A relativistic kinetic energy with a linear potential in two dimensions

(a) A particle in two dimensions has H = √(p² + M²) + V with M = 1/2 and V = 9r (ħ = c = 1). Enclose its lowest energy E₀ with angular momentum ℓ = 1.
(b) As in (a), with M = 2.

Bounds are rounded outwards (lower ones down, upper ones up). Gaps and percentages come from the rounded numbers as printed.

(a) Writing ψ = re^(iθ)f(r) makes f a radial function in 4 dimensions, on which |p| acts as it does there. As e^(−t|p|) preserves positivity, Barta's |p| ≥ (|p|φ)/φ holds for φ > 0. On the Poisson kernel b(b² + r²)^(−5/2), and on its integral over b, |p| acts as −∂/∂b. By Cauchy–Schwarz, √(p² + M²) ≥ k|p| + M√(1 − k²) for 0 ≤ k ≤ 1.

φ = (4/25 + r²)^(−3/2) gives |p| ≥ (6/5)/(4/25 + r²). With k = 24/25 and U = V + (24/25)((6/5)/(4/25 + r²)),
  (25r² + 4)(U − 36/5) = 225r³ − 180r² + 36r = 225r(r − 2/5)² ≥ 0
so E₀ ≥ 36/5 + 7/50 = 367/50 = 7.34.

Upper bound. The state f = e^(−a²r²/2) has ⟨H⟩ ≤ √(2a² + 1/4) + 27√π/(4a), by concavity of the root. That is least near a = 2.92, and a = 3 gives E₀ ≤ √73/2 + 9√π/4 < 8.27.

So 7.34 ≤ E₀ ≤ 8.27, a gap of 12% of the height above M + min V (7.45). Numerically (uncertified) E₀ ≈ 7.945. On the same scale the lower bound misses it by 8.1%, and the upper by 4.4%.

(b) φ = (1/9 + r²)^(−3/2) gives |p| ≥ 1/(1/9 + r²). With k = 12/13 and U = V + (12/13)(1/(1/9 + r²)),
  (9r² + 1)(U − 111/16) = 81r³ − 999r²/16 + 9r + 285/208 = 81r(r − 5/12)² + (81/16)(r − 1/2)² + 87/832 ≥ 0
so E₀ ≥ 111/16 + 10/13 = 1603/208 > 7.70.

Upper bound. The state f = e^(−a²r²/2) has ⟨H⟩ ≤ √(2a² + 4) + 27√π/(4a), by concavity of the root. That is least near a = 3.05, and a = 3 gives E₀ ≤ √22 + 9√π/4 < 8.68.

So 7.70 ≤ E₀ ≤ 8.68, a gap of 15% of the height above M + min V (6.44). Numerically (uncertified) E₀ ≈ 8.438. On the same scale the lower bound misses it by 11%, and the upper by 3.8%.